Lower bounds from smaller clusters, for a biexciton with hole mass 5 and electron masses 2 and 1

Four point charges move in continuous three-dimensional space, with H = Σ pᵢ²/2mᵢ + Σᵢ<ⱼ qᵢqⱼ/rᵢⱼ and ħ = 1. Particles 1 to 4 have charges +1, +1, −1, −1 and masses 5, 5, 2, 1. E is the bottom of the spectrum, at zero total momentum, with identical particles symmetric in space. Labels such as 13 name groups of particles. Bound E by splitting H.

Bounds are rounded outwards (lower ones down, upper ones up). Gaps, and percentages of them, come from the printed numbers.

If H is split into pieces, E is at least the sum of their ground energies. An attraction −g/r with kinetic energy νk²/2, where the momentum k is conjugate to the separation, has the ground energy −g²/(2ν). An isolated pair has ν = 1/mᵢ + 1/mⱼ:
attracting pairs | g | ν | energy alone
13, 23 | 1 | 0.7 | −5/7
14, 24 | 1 | 1.2 | −5/12

Drop the repulsions (12, 34) and divide each particle's kinetic energy equally among its attractions. Rounded down, the pairs get ν₁₃ = ν₂₃ = 0.35; ν₁₄ = ν₂₄ = 0.6, so E ≥ −½[2 × 1/0.35 + 2 × 1/0.6] ≥ −4.5239. Better, particle 1 gives all to 13; 2 gives all to 23; 3 gives 0.5 to 13 and 0.5 to 23; 4 gives 0.5 to 14 and 0.5 to 24. Then ν₁₃ = ν₂₃ = 0.45; ν₁₄ = ν₂₄ = 0.5, and E ≥ −½[2 × 1/0.45 + 2 × 1/0.5] ≥ −4.2223.

At zero total momentum p₁ can be eliminated, and any combination Σcₙpₙ with cⱼ − cᵢ = 1 (and c₁ = 0) is conjugate to the separation of i and j. A semidefinite program picks
k₁₃ = 0.514p₂ + p₃ + 0.324p₄, ν₁₃ = 0.541
k₁₄ = 0.277p₂ + 0.175p₃ + p₄, ν₁₄ = 0.737
k₂₃ = −0.514p₂ + 0.486p₃ − 0.19p₄, ν₂₃ = 0.541
k₂₄ = −0.277p₂ − 0.102p₃ + 0.723p₄, ν₂₄ = 0.737
To three decimals, Σνk² is 0.399p₂² + 0.699p₃² + 1.199p₄² + 0.399p₂·p₃ + 0.399p₂·p₄ + 0.4p₃·p₄, and twice the kinetic energy is 0.4p₂² + 0.7p₃² + 1.2p₄² + 0.4p₂·p₃ + 0.4p₂·p₄ + 0.4p₃·p₄. Unrounded, the latter minus the former is positive semidefinite. So E ≥ −½[2 × 1/0.541 + 2 × 1/0.737] ≥ −3.2053.

A triple can also keep part of a repulsion. Each takes a positive part of the kinetic form, which fixes its three ν (rounded here, with their shares of the isolated values; the rest of each is spent in triples that lack that pair). Its energy is at least inf (hφ)/φ for its Hamiltonian h and any φ > 0 (Barta). Here log φ is a polynomial of 255 terms in compactified distances, and Bernstein expansions verify the infimum. With optimized shares:
134 (and likewise 234): potential −0.39/r₁₃ − 0.52/r₁₄ + 0.5/r₃₄, with ν₁₃ = 0.2591 (37%), ν₁₄ = 0.4382 (37%), ν₃₄ = 0.1141 (7.6%). Its pair 14 alone would have −0.3085, and the triple is above −0.31061.
123: potential −0.61/r₁₃ − 0.61/r₂₃ + 0.69/r₁₂, with ν₁₃ = 0.4224 (60%), ν₂₃ = 0.4224 (60%), ν₁₂ = 0.0253 (6.3%). Its pair 13 alone would have −0.4405, and the triple is above −0.45698.
124: potential −0.48/r₁₄ − 0.48/r₂₄ + 0.31/r₁₂, with ν₁₄ = 0.6596 (55%), ν₂₄ = 0.6596 (55%), ν₁₂ = 0.0099 (2.5%). Its pair 14 alone would have −0.1747, and the triple is above −0.27703.
So E ≥ −2 × 0.31061 − 0.45698 − 0.27703 ≥ −1.3553.

Alternatively, keep all six forces. At each distance R of its nuclei, a hydrogen molecule's electrons lie above the clamped curve W(R), which includes 1/R and is bounded below separately. Let −ε(s) be the resulting lower bound on the nuclear motion sk²/2 + W, so that ε(0) = 1.1746. Let 3 and 4 play the molecule's electrons, with an inverse mass of at least a = 0.5, and keep only the relative motion of 1 and 2, whose inverse masses, rounded down, add up to ν = 0.4. Scaling gives s = ν/a ≥ 0.8, and E ≥ −ε/a = −1.0118/0.5 ≥ −2.0236. Better, give a share θ of the whole potential to this molecule, with a = 0.5, and the rest to a second, of opposite charges, in which 1 and 2 play the electrons, with inverse mass b = 0.19. What is left lets the nuclei vibrate with s = (0.4 − 2b)/a ≥ 0.04 and (1.5 − 2a)/b ≥ 2.6. So E ≥ −1.1181θ²/a − 1.0118(1 − θ)²/b, whose maximum, near θ = 0.704, is at least −1.5749. The value ε = 1.0118 isn't set by the well, but is all that is proved about W beyond R = 170.

From above, 200 correlated Gaussians give E ≤ −1.1844, in ball arithmetic. Relative to that energy:
pieces | E ≥ | gap | seconds
pairs, equal shares | −4.5239 | 282% | –
pairs, tuned shares | −4.2223 | 256% | –
pairs, mixed momenta | −3.2053 | 171% | 0.03
triples | −1.3553 | 14% | 53
one hydrogen molecule | −2.0236 | 71% | –
two hydrogen molecules | −1.5749 | 33% | –
Thus −1.3553 ≤ E ≤ −1.1844, from the row for triples. Triples close 92% of the gap that pairs leave.

The rest is uncertified. The triples' own trial energies add up to −1.3486, so up to about 3.9% of their gap comes from bounding them, and the rest from the splitting. With the repulsions dropped, the best triples would give about −3.08. In the Gaussian state the repulsion is 0.570 (12) and 0.498 (34), or 53% of the pairs' gap of 2.0209. Each triple's mean in that state exceeds its bound. The last column is the loss, relative to |E|, of the best splitting without that triple and its copies.
triple | mean | excess, over all copies | loss without it
134 (×2) | −0.25697 | 0.10728 | 47%
123 | −0.42967 | 0.02731 | 43%
124 | −0.24083 | 0.03620 | 16%

The relaxations' optimal ⟨1/r⟩, beside the Gaussian state's:
pairs | coupling | pairs' optimum | triples' optimum | Gaussians
12 | +1 | dropped | 0.52 | 0.570
13, 23 | −1 | 1.85 | 1.0 | 1.04
14, 24 | −1 | 1.36 | 0.74 | 0.682
34 | +1 | dropped | 0.35 | 0.498